Certified bond orders and charges of a nine-site piece of the triangular lattice in the Hubbard model

The sites, with one orbital each, lie on a triangular grid:

 1   2
   3   4   5
     6   7   8
   9

The 14 nearest-neighbour bonds are 1–2–3–4–5, 6–7–8, 1–3, 2–4, 3–6, 4–6, 4–7, 5–7, 5–8 and 6–9. The Hamiltonian is H = −t Σ hᵢⱼ + U Σ nᵢ↑nᵢ↓, where hᵢⱼ = Σσ (c†ᵢσ cⱼσ + h.c.) hops along a bond. Here t = 1 and U = 6, so energies are in units of t.

Consider the lowest state of this finite lattice model with eight electrons and total spin S = Sᶻ = 0, or the equal mixture if there are several. We bound its expectation values of 12 local operators X, such as h₂₃, n₉, n₉↑n₉↓ and S₆·S₉. A bond's order is ⟨hᵢⱼ⟩/2.

Bounds are rounded outwards (lower ones down, upper ones up, after a tiny safety margin that can shift even round values). Ratios and percentages come from the printed numbers.

The one-electron levels are −3.562, −2, −1, 0, 0.562, 1 (twice) and 2 (twice), so eight free electrons close a shell below a gap of 0.562. Site by site, the frontier orbitals are (0.50, 0, 0, −0.50, 0, 0, 0, 0.50, 0.50) at 0 and (0.15, −0.39, 0.31, −0.24, −0.39, 0.31, 0.31, 0.15, −0.55) at 0.562. A Lanczos vector of spin 0 over 15,876 determinants shows that the lowest singlet has ⟨H⟩ ≤ −6.6663, against −5.4305 for the best determinant found, a correlation energy of 1.2358. So that singlet's ⟨X⟩ lies between the least and greatest values over all moments that obey its ceiling on ⟨H⟩, make ⟨A†B⟩ a positive semidefinite matrix, and have ⟨A†Z⟩ = 0 for Z = Σnᵢ − 8 and the total Sᶻ and S⁺. They are also invariant under spin rotations and the symmetry (1↔8, 2↔5, 3↔7). A and B run over 1, cᵢσ, nᵢ, nᵢ↑nᵢ↓, cᵢ↑cᵢ↓ and the spins Sᵢ and the families below, together with adjoints, spin-rotated images and i ↔ j.

level | added | moments | ⟨H⟩ ≥ | room under the ceiling | room/correlation energy | seconds for all X
1 | nᵢ↓cᵢ↑ on the 9 sites | 216 | −8.2813 | 1.6150 | 131% | 1.5
2 | Sᶻᵢcⱼ↑ + S⁻ᵢcⱼ↓ on the 14 bonds | 571 | −7.3317 | 0.6654 | 54% | 6.9
3 | Sᶻᵢcₖ↑ + S⁻ᵢcₖ↓ on the 13 pairs i, k two bonds apart; c†c and cc on all 36 pairs (the D, Q and G conditions); Sᵢ×Sⱼ on the 14 bonds | 1982 | −7.0835 | 0.4172 | 34% | 130
4 | stationarity conditions, ⟨[H, A†B]⟩ = 0, true of any eigenstate, for A and B of the form cᵢ↑ or nᵢ↓cᵢ↑ | 2000 | −7.0688 | 0.4025 | 33% | 130

Each end of each interval on ⟨X⟩ has its own verified certificate.

X | free electrons | level 1 | level 2 | level 3 | level 4 | symmetry-averaged trial state
h₁₂ | 1.243 | [−0.35, 1.74] | [−0.03, 1.45] | [0.089, 1.342] | [0.156, 1.150] | 0.589
h₁₃ | 0.977 | [−0.37, 1.66] | [−0.07, 1.38] | [0.055, 1.256] | [0.138, 1.093] | 0.557
h₂₃ | 1.152 | [−0.34, 1.63] | [0.05, 1.43] | [0.165, 1.347] | [0.221, 1.212] | 1.008
h₂₄ | 0.621 | [−0.45, 1.36] | [−0.01, 1.23] | [0.091, 1.124] | [0.170, 1.023] | 0.612
h₃₄ | 0.796 | [−0.37, 1.30] | [−0.07, 1.15] | [0.065, 1.072] | [0.135, 0.975] | 0.697
h₂₃ − h₁₃ | 0.175 | [−1.50, 1.50] | [−0.97, 1.16] | [−0.790, 1.013] | [−0.658, 0.873] | 0.451
n₃ | 0.644 | [0.41, 1.22] | [0.56, 1.07] | [0.612, 1.025] | [0.716, 0.952] | 0.813
n₉ | 1.191 | [0.14, 1.41] | [0.57, 1.24] | [0.677, 1.170] | [0.769, 1.092] | 0.979
n₆↑n₆↓ | 0.239 | [−0.01, 0.46] | [−0.01, 0.30] | [0.001, 0.241] | [0.028, 0.156] | 0.075
n₉↑n₉↓ | 0.355 | [−0.01, 0.42] | [−0.01, 0.25] | [−0.001, 0.188] | [0.001, 0.127] | 0.033
S₂·S₄ | −0.036 | [−0.74, 0.74] | [−0.50, 0.19] | [−0.383, 0.139] | [−0.369, 0.130] | −0.057
S₆·S₉ | −0.213 | [−0.75, 0.75] | [−0.71, 0.24] | [−0.677, 0.170] | [−0.635, 0.160] | −0.428

Level 2 proves that the interaction lowers ⟨n₉↑n₉↓⟩. No level proves that ⟨h₂₃⟩ > ⟨h₁₃⟩ or that the interaction lowers ⟨S₆·S₉⟩, as in the trial state. Subtracting level 4's intervals of h₂₃ and h₁₃ would give [−0.872, 1.074], 1.27 times as wide as bounding the difference itself. Stationarity narrows the intervals by 4% for S₂·S₄ up to 47% for n₆↑n₆↓.

A worse trial state raises the ceiling. At level 3 the interval for h₁₃ then grows like this:

ceiling raised by | room | interval | width/√room
0 | 0.4172 | [0.055, 1.256] | 1.9
0.4 | 0.8172 | [−0.147, 1.439] | 1.8
1 | 1.4172 | [−0.350, 1.610] | 1.6
6 | 6.4172 | [−1.406, 2.001] | 1.3

From the first row to the third, the width goes as the room to the power 0.40.